A lower bound worked in full for S₃⁺, (5e, 4o)

The model geometry is C2v, with these bond lengths in Å: S1–S2, S2–S3 1.90. Angle: S1–S2–S3 132°. H is the Coulomb Hamiltonian of 5 electrons in the 4 natural orbitals of a ²A₂ CASSCF/def2-SVP solution, with 21 inner orbitals (10 a₁, 1 a₂, 2 b₁, 8 b₂) kept full.

Orbitals (C2v labels; main atomic weights):
1 (a₁): σ*(S–S); S2 3s 44%, S1/S3 3s 30%
2 (b₁): π(S–S); S2 3p 60%, S1/S3 3p 39%
3 (a₂): nonbonding π; S1/S3 3p 98%
4 (b₁): π*(S–S); S1/S3 3p 60%, S2 3p 40%

With E_pq = Σ_σ a†_pσ a_qσ, and leaving out the constant energy of the nuclei and inner orbitals, H = Σ h_pq E_pq + ½ Σ (pq|rs)(E_pq E_rs − δ_qr E_ps). The integrals below, rounded to whole millihartrees (mEh), define this finite model, whose lower bounds say nothing about the continuum. Those not related to them by permutation symmetry are zero.
h₁₁ = −2225, h₂₂ = −1995, h₃₃ = −1666, h₄₄ = −1685, h₂₄ = 187
(11|11) = 399, (22|22) = 358, (33|33) = 319, (44|44) = 329, (11|22) = 336, (11|33) = 271, (11|44) = 329, (22|33) = 286, (22|44) = 333, (33|44) = 298
(12|12) = 33, (13|13) = 18, (14|14) = 49, (23|23) = 77, (24|24) = 80, (34|34) = 98
(11|24) = −63, (12|14) = −22, (22|24) = −60, (23|34) = 81, (24|33) = 30, (24|44) = −33

Enclose its lowest doublet energy E by a trial state and a certificate short enough to check.

Energy bounds are rounded outwards (lower ones down, upper ones up), and floors on eigenvalues and the certificate's constant are rounded down. Gaps come from the printed energies.

The determinant Φ with occupations |2210⟩ has E₀ = 2h₁₁ + 2h₂₂ + h₃₃ + (11|11) + (22|22) + 4(11|22) + 2(11|33) + 2(22|33) − 2(12|12) − (13|13) − (23|23) = −7052. These orthogonal functions have its spin:
E₄₃E₃₂Φ, with squared norm 2 and coupling to Φ h₂₄ + 2(11|24) − (12|14) + (22|24) + (23|34) + (24|33) = 134
E₄₂²Φ/2, with coupling to Φ (24|24) = 80, lies −2h₂₂ + 2h₄₄ − (22|22) + (44|44) − 4(11|22) + 4(11|44) − 2(22|33) + 2(33|44) + 2(12|12) − 2(14|14) + (23|23) − (34|34) = 534 above it
E₄₁²Φ/2, with coupling to Φ (14|14) = 49
On Φ and these, H − E₀ has the lower triangle [0; 134, 727; 80, −82, 534; 49, 22, 33, 878]. The coefficients 1, −0.18, −0.16, −0.04 give E ≤ −7052 − 43.114/1.092 ≤ −7091.48. Full CI, which is numerically exact, gives E ≤ −7098.452, so the correlation energy E₀ − E is 46.452 mEh.

On 5 electrons, H is a sum over pairs of K = (h + h′)/4 + v, where h and h′ act on the pair's two electrons and v is their repulsion. A doublet has on average 4 singlet and 6 triplet pairs. Each costs at least K's lowest eigenvalue for its spin (the D condition). The normalized pair 11 has 2×(−2225)/4 + 399 = −713.5, and 12 has (−2225 − 1995)/4 + 336 ± 33. Here are K's blocks, as rounded lower triangles, each with a floor on its eigenvalues that was proved by exact elimination.
Singlet 11, 22, 24, 33, 44: [−713.5; 33.0, −639.5; −31.1, −18.7, −507.0; 18.0, 77.0, 114.6, −514.0; 49.0, 80.0, 19.4, 98.0, −513.5] ≥ −732.3
Singlet 12, 14: [−686.0; −38.3, −599.5] ≥ −700.6
Singlet 13: at least −683.8
Singlet 23, 34: [−552.3; 157.8, −441.8] ≥ −664.3
Triplet 12, 14: [−752.0; 5.8, −697.5] ≥ −752.7
Triplet 13: at least −719.8
Triplet 23, 34: [−706.3; 4.3, −637.8] ≥ −706.6
Triplet 24: −667.0
So E ≥ −4×732.3 − 6×752.7 = −7445.4, a gap of 747% of the correlation energy.

Holes give the Q condition. The full shell has the Fock elements F₁₁ = −2225 + 399 + 2×336 − 33 + 2×271 − 18 + 2×329 − 49 = −54, F₂₂ = −1995 + 358 + 2×336 − 33 + 2×286 − 77 + 2×333 − 80 = 83, F₃₃ = −1666 + 319 + 2×271 − 18 + 2×286 − 77 + 2×298 − 98 = 170, F₄₄ = −1685 + 329 + 2×329 − 49 + 2×333 − 80 + 2×298 − 98 = 337 and F₂₄ = −31, and the energy tr(h + F) = −7035. Its 3 holes have −F for h and the same repulsion, and form 1.5 singlet and 1.5 triplet pairs.
Singlet 11, 22, 24, 33, 44: [453.0; 33.0, 275.0; −31.1, −62.9, 203.0; 18.0, 77.0, 114.6, 149.0; 49.0, 80.0, −24.7, 98.0, −8.0] ≥ −77.4
Singlet 12, 14: [354.5; −69.5, 236.5] ≥ 204.3
Singlet 13: 231.0
Singlet 23, 34: [236.5; 126.5, 142.5] ≥ 54.5
Triplet 12, 14: [288.5; −25.5, 138.5] ≥ 134.2
Triplet 13: 195.0
Triplet 23, 34: [82.5; 35.5, −53.5] ≥ −62.3
Triplet 24: 43.0
So E ≥ −7035 − 1.5×77.4 − 1.5×62.3 ≥ −7244.6, a gap of 315%.

Subtracting squares first does better. Let γ_pq = ⟨E_pq⟩ and Γ_pq,rs = Σ_στ ⟨a†_pσ a†_qτ a_sτ a_rσ⟩ = Γ_qp,sr = Γ_rs,pq in a real state, so that ⟨H⟩ = Σ h_pq γ_pq + ½ Σ (pr|qs) Γ_pq,rs. ‖B‖² is ⟨B†B⟩ summed over any spin components, P†_pq = a†_p↑a†_q↓ + a†_q↑a†_p↓ (one term if p = q), and σ_pq = a†_p σ a_q with Pauli's matrices.
s₁ = ‖P†₁₄ − 0.56P†₁₂‖² = 2.6272 − 1.3136γ₁₁ − 0.3136γ₂₂ − γ₄₄ + 1.12γ₂₄ + 0.3136Γ₁₂,₁₂ + 0.3136Γ₁₂,₂₁ + Γ₁₄,₁₄ + Γ₁₄,₄₁ − 1.12Γ₁₂,₁₄ − 1.12Γ₁₂,₄₁
s₂ = ‖P†₁₂ + 0.56P†₁₄‖² = 2.6272 − 1.3136γ₁₁ − γ₂₂ − 0.3136γ₄₄ − 1.12γ₂₄ + Γ₁₂,₁₂ + Γ₁₂,₂₁ + 0.3136Γ₁₄,₁₄ + 0.3136Γ₁₄,₄₁ + 1.12Γ₁₂,₁₄ + 1.12Γ₁₂,₄₁
s₃ = ‖P†₁₁ + 0.05P†₄₄ − 0.05P†₂₄‖² = 1.0075 − γ₁₁ − 0.0025γ₂₂ − 0.005γ₄₄ + 0.005γ₂₄ + 0.5Γ₁₁,₁₁ + 0.0025Γ₂₄,₂₄ + 0.0025Γ₂₄,₄₂ + 0.00125Γ₄₄,₄₄ − 0.1Γ₁₁,₂₄ + 0.05Γ₁₁,₄₄ − 0.005Γ₂₄,₄₄
s₄ = ‖P†₁₃‖² = 2 − γ₁₁ − γ₃₃ + Γ₁₃,₁₃ + Γ₁₃,₃₁
s₅ = ‖E₂₃ + 0.84E₃₄ + 0.37E₃₂ + 0.24E₄₃‖² = 0.1369γ₂₂ + 1.0576γ₃₃ + 0.7056γ₄₄ + 0.6216γ₂₄ + 1.1369Γ₂₃,₃₂ + 0.7632Γ₃₄,₄₃ + 0.74Γ₂₂,₃₃ + 1.1016Γ₂₃,₃₄ + 1.8576Γ₂₄,₃₃ + 0.4032Γ₃₃,₄₄
s₆ = ‖P†₂₂ + 0.46P†₁₁ + 0.27P†₄₄‖² = 1.2845 − 0.2116γ₁₁ − γ₂₂ − 0.0729γ₄₄ + 0.1058Γ₁₁,₁₁ + 0.5Γ₂₂,₂₂ + 0.03645Γ₄₄,₄₄ + 0.46Γ₁₁,₂₂ + 0.1242Γ₁₁,₄₄ + 0.27Γ₂₂,₄₄
s₇ = ‖σ₁₁‖² = 3γ₁₁ − 3Γ₁₁,₁₁
s₈ = ‖E₂₄ + 0.67E₃₃ + 0.26E₄₂ − 0.63‖² = 0.3969 + 0.0676γ₂₂ − 0.3953γ₃₃ + γ₄₄ − 1.5876γ₂₄ + 1.0676Γ₂₄,₄₂ + 0.4489Γ₃₃,₃₃ + 0.52Γ₂₂,₄₄ + 1.6884Γ₂₃,₄₃
s₉ = ‖E₂₄ − 0.76E₃₃ + 0.26E₄₂ + 0.9‖² = 0.81 + 0.0676γ₂₂ − 0.7904γ₃₃ + γ₄₄ + 2.268γ₂₄ + 1.0676Γ₂₄,₄₂ + 0.5776Γ₃₃,₃₃ + 0.52Γ₂₂,₄₄ − 1.9152Γ₂₃,₄₃
s₁₀ = ‖E₃₄ − 0.94E₂₃ + 0.43E₃₂ − 0.25E₄₃‖² = 0.1849γ₂₂ + 0.9461γ₃₃ + γ₄₄ + 0.86γ₂₄ + 1.0685Γ₂₃,₃₂ + 1.0625Γ₃₄,₄₃ − 0.8084Γ₂₂,₃₃ + 1.33Γ₂₃,₃₄ − 2.095Γ₂₄,₃₃ − 0.5Γ₃₃,₄₄

In ⟨H⟩ − 83.6s₁ − 47.1s₂ − 468s₃ − 58.2s₄ − 87s₅ − 62s₆ − 41.6s₇ − 58s₈ − 5s₉ − 4s₁₀, these coefficients change:
constant: −2.6272×83.6 − 2.6272×47.1 − 1.0075×468 − 2×58.2 − 1.2845×62 − 0.3969×58 − 0.81×5 ≥ −1038
γ₁₁: −2225 + 1.3136×83.6 + 1.3136×47.1 + 468 + 58.2 + 0.2116×62 − 3×41.6 ≈ −1638.79
γ₂₂: −1995 + 0.3136×83.6 + 47.1 + 0.0025×468 − 0.1369×87 + 62 − 0.0676×58 − 0.0676×5 − 0.1849×4 ≈ −1875.42
γ₃₃: −1666 + 58.2 − 1.0576×87 + 0.3953×58 + 0.7904×5 − 0.9461×4 ≈ −1676.72
γ₄₄: −1685 + 83.6 + 0.3136×47.1 + 0.005×468 − 0.7056×87 + 0.0729×62 − 58 − 5 − 4 ≈ −1708.16
γ₂₄: 374 − 1.12×83.6 + 1.12×47.1 − 0.005×468 − 0.6216×87 + 1.5876×58 − 2.268×5 − 0.86×4 ≈ 354
Γ₁₁,₁₁: 199.5 − 0.5×468 − 0.1058×62 + 3×41.6 ≈ 83.74
Γ₁₂,₁₂: 336 − 0.3136×83.6 − 47.1 ≈ 262.68
Γ₁₂,₂₁: 33 − 0.3136×83.6 − 47.1 ≈ −40.32
Γ₁₃,₁₃: 271 − 58.2 = 212.8
Γ₁₃,₃₁: 18 − 58.2 = −40.2
Γ₁₄,₁₄: 329 − 83.6 − 0.3136×47.1 ≈ 230.63
Γ₁₄,₄₁: 49 − 83.6 − 0.3136×47.1 ≈ −49.37
Γ₂₂,₂₂: 179 − 0.5×62 = 148
Γ₂₃,₃₂: 77 − 1.1369×87 − 1.0685×4 ≈ −26.18
Γ₂₄,₂₄: 333 − 0.0025×468 = 331.83
Γ₂₄,₄₂: 80 − 0.0025×468 − 1.0676×58 − 1.0676×5 ≈ 11.57
Γ₃₃,₃₃: 159.5 − 0.4489×58 − 0.5776×5 ≈ 130.58
Γ₃₄,₄₃: 98 − 0.7632×87 − 1.0625×4 ≈ 27.35
Γ₄₄,₄₄: 164.5 − 0.00125×468 − 0.03645×62 ≈ 161.66
Γ₁₁,₂₂: 33 − 0.46×62 = 4.48
Γ₁₁,₂₄: −44 + 0.1×468 = 2.8
Γ₁₁,₄₄: 49 − 0.05×468 − 0.1242×62 ≈ 17.9
Γ₁₂,₁₄: −126 + 1.12×83.6 − 1.12×47.1 = −85.12
Γ₁₂,₄₁: −44 + 1.12×83.6 − 1.12×47.1 = −3.12
Γ₂₂,₃₃: 77 − 0.74×87 + 0.8084×4 ≈ 15.85
Γ₂₂,₄₄: 80 − 0.27×62 − 0.52×58 − 0.52×5 = 30.5
Γ₂₃,₃₄: 162 − 1.1016×87 − 1.33×4 ≈ 60.84
Γ₂₃,₄₃: 60 − 1.6884×58 + 1.9152×5 ≈ −28.35
Γ₂₄,₃₃: 162 − 1.8576×87 + 2.095×4 ≈ 8.77
Γ₂₄,₄₄: −66 + 0.005×468 = −63.66
Γ₃₃,₄₄: 98 − 0.4032×87 + 0.5×4 ≈ 64.92
Sharing each, unrounded, among its equal moments gives new integrals, and a new K.
Singlet 11, 22, 24, 33, 44: [−651.92; 4.48, −641.71; 1.98, −22.27, −552.49; 18.00, 15.85, 6.20, −577.21; 17.90, 30.50, 17.56, 64.92, −530.77] ≥ −656.25
Singlet 12, 14: [−656.19; 0.13, −655.48] ≥ −656.22
Singlet 13: at least −656.28
Singlet 23, 34: [−628.22; 60.50, −520.87] ≥ −655.43
Triplet 12, 14: [−575.55; 3.25, −556.74] ≥ −576.10
Triplet 13: at least −575.88
Triplet 23, 34: [−575.85; 0.35, −575.57] ≥ −576.09
Triplet 24: at least −575.64
So E ≥ −1038 − 4×656.28 − 6×576.10 = −7119.72, a gap of 46%, and with the short trial state −7119.72 ≤ E ≤ −7091.48.

What each square buys, with the weights optimized afresh each time:
square | E ≥ with those up to it | E ≥ with all but it
s₁ | −7337 | −7229.5
s₂ | −7326 | −7244.7
s₃ | −7314 | −7290.4
s₄ | −7279.1 | −7175.8
s₅ | −7260.7 | −7259.2
s₆ | −7204.3 | −7200.3
s₇ | −7166.9 | −7200.9
s₈ | −7123.1 | −7166.9
s₉ | −7120.2 | −7123.0
s₁₀ | −7118.5 | −7120.2

A semidefinite program over all squares of aa, a†a† and a†a (DQG) certifies −7100.371 (a gap of 4.1%, in 0.03 s). Adding T1 and T2′, the sums of two squares of cubic operators whose three-electron terms cancel, gives −7098.453 (exact but for rounding).